Ground state of 9 particles with the logarithmic repulsion −ln r in a 2D harmonic trap

9 identical classical particles move in 2 dimensions, each with the energy U = ρ²/2 at distance ρ from the centre. Each of the 36 pairs adds v = −ln r, with r the straight-line distance. Enclose the lowest energy E₀ over all configurations.

Bounds, including the cost of any other n, are rounded outwards (lower ones down, upper ones up). Gaps come from the printed bounds.

The tangent in r² at r = 3.01 gives v ≥ −0.60195 − 0.055188r² (rounded outwards). As Σ_pairs r² ≤ 9 Σρ², each particle is left with U − 0.496692ρ² ≥ 0, and E₀ ≥ −21.68. A regular 9-gon at ρ = 2 has the distances 1.368, 2.571, 3.464, 3.939. Unrounded, they give v = −0.313409, −0.944353, −1.24245, −1.37099, with U = 2, so E₀ ≤ −16.840.

The best of 600 numerical descents (8 mirror lines), with its particles grouped by ρ, and with distances and energies from the unrounded positions:
particles | ρ | azimuths φ (°) | nearest r | ΣU | Σv within
1 | 0 | – | 2.121 | 0 | 0
8 | 2.121 | 0 45 90 135 180 225 270 315 | 1.624 | 18.0000000 | −29.3748497
Pairs between rows add −6.0163096. The total, verified and rounded up, gives E₀ ≤ −17.39115.

Let K(x, x′) = Σ_m K_m(ρ, ρ′) cos m(φ − φ′). If each K_m is a positive semidefinite form in a few functions of ρ, then Σ_ij K, with i = j included, is a sum of squares. Subtracting it and sharing the one-body terms among the pairs gives E₀ ≥ 36 min [v − 2K(x, x′) + W(x) + W(x′)] with W = [U − K(x, x)]/8. With functions adapted to the trial configuration above, a semidefinite program picks K at sampled positions, and the minimum is then bounded rigorously on small cells, and far out by the growth of U. Its dual, the relaxed optimum, is a pair distribution that no configuration need have. The table gives its (uncertified) particle count and mean ρ in zones cut midway between the rows above. Gaps are relative to 9a|v′(a)| = 9.00, with a = 1.62 the median nearest distance.
functions for m = 0, 1, … | relaxed optimum | lower bound | gap | seconds
2 1 1 | 1.17 at 0.11, 7.83 at 2.1 | −18.79 | 16% | 4.1
3 2 1 1 1 | 0.81 at 0.22, 8.19 at 2.03 | −17.614 | 2.5% | 4.6
4 3 2 2 2 1 1 | 1.41 at 0.47, 7.59 at 2.16 | −17.4301 | 0.43% | 5.1
6 4 4 3 3 2 2 2 1 1 | 1.15 at 0.16, 7.85 at 2.14 | −17.39385 | 0.030% | 8.0
8 6 5 5 4 4 4 3 3 2 2 2 1 1 1 | 1 at ≈0, 8 at 2.12 | −17.39212 | 0.011% | 6.6

A harmonic costs nothing on a thin ring where its own sum vanishes. On the trial's largest row, the unrounded angles give Σ_ij cos m(φ − φ′) = 0, 0, 0, 0, 0, 0, 0, 64, 0, 0, 0, 0, 0, 0 for m = 1 to 14. Most of the best kernel's gap of 0.00097 is lost in passing from sampled positions to whole cells.

The number n of particles with ρ < 1.0625 is 1 in the trial and 1 in the best kernel's relaxed optimum. Once n is fixed, pairs with two, one or no particles there can have separate minima. For n = 1 a new kernel gives 8 × (−0.48447733) + 28 × (−0.48271691) ≥ −17.39190. One more kernel is made for n = 0 and one for n = 2 to 9 together (23 s in all), and each n takes the best bound from any kernel, the earlier ones included:
n | E, at least
0 | −17.27070
1 | −17.39190
2 | −17.35635
3 | −17.28874
4 to 9 | −17.21234
Every ground state thus has n = 1, and any other n costs at least 0.034 more. In all, −17.39190 ≤ E₀ ≤ −17.39115, a gap of 0.0083% against the tangent's 48%.